Bound states of a waveguide junction with four leads

· ↑ · ↑
A B C D
↓ · · ↓

A to D are unit squares. Each arrow continues its row or column to infinity. With hard walls, bound the eigenvalues λₙ of −∇² below the continuum.

Bounds are rounded outwards (lower ones down, upper ones up). Gaps and binding energies come from the printed numbers.

The leads are 1 wide, so the continuum's edge is π² = 9.869604. Cutting off the leads and separating these pieces, with Neumann conditions on all sides that aren't entirely wall, can only lower any level that lies below the edge:

piece | size | hard on | levels/π²
A | 1×1 | left, top | (1/2)² + (1/2)² = 1/2; too high: (1/2)² + (3/2)² = 5/2
B | 1×1 | bottom | 0 + (1/2)² = 1/4; too high: 1 + (1/2)² = 5/4
C | 1×1 | bottom, top | too high: 0 + 1 = 1
D | 1×1 | right | (1/2)² + 0 = 1/4; too high: (1/2)² + 1 = 5/4

With three values below 1, at most three levels lie there. Hard walls around ABCD give 17/16, too high to show binding.

Cut each lead off. A hard wall at the cut raises the levels. A Robin wall with the coefficient κ = √(t − ε), where t is that lead's threshold, can only lower any level that lies below the energy ε. With ε at the edge, finite elements (Lehmann–Goerisch from below, Ritz from above) bracket the count:

lead kept, in widths | Robin levels ≥ | hard levels ≤ | count | time
0 | 5.909, 6.329, 9.851, 14.50 | 10.49 | 0 to 3 | 0.3 s
1/2 | 7.228, 7.716, 9.994 | 7.960, 8.751, 11.84 | 2 | 0.4 s
3/2 | 7.516, 8.073, 9.932 | 7.551, 8.141, 10.54 | 2 | 0.3 s

Putting ε at each level gives the lower bounds below, and trial tails that decay at the rate κ give the upper ones. Binding is the edge minus the upper bound.

n | κ | lower | upper | binding/edge | gap/binding
1 | 1.528 | 7.53304 | 7.53319 | 23.7% | 0.0064%
2 | 1.327 | 8.10583 | 8.10601 | 17.9% | 0.010%

So exactly two levels lie below the edge. The maps give the trial probabilities in percent (uncertified), with the sign of ψ, or ± where both signs matter.

n = 1, with 17% in the leads:
14 42 13 14

n = 2, with 25% in the leads:
 −8 −12  +8 +47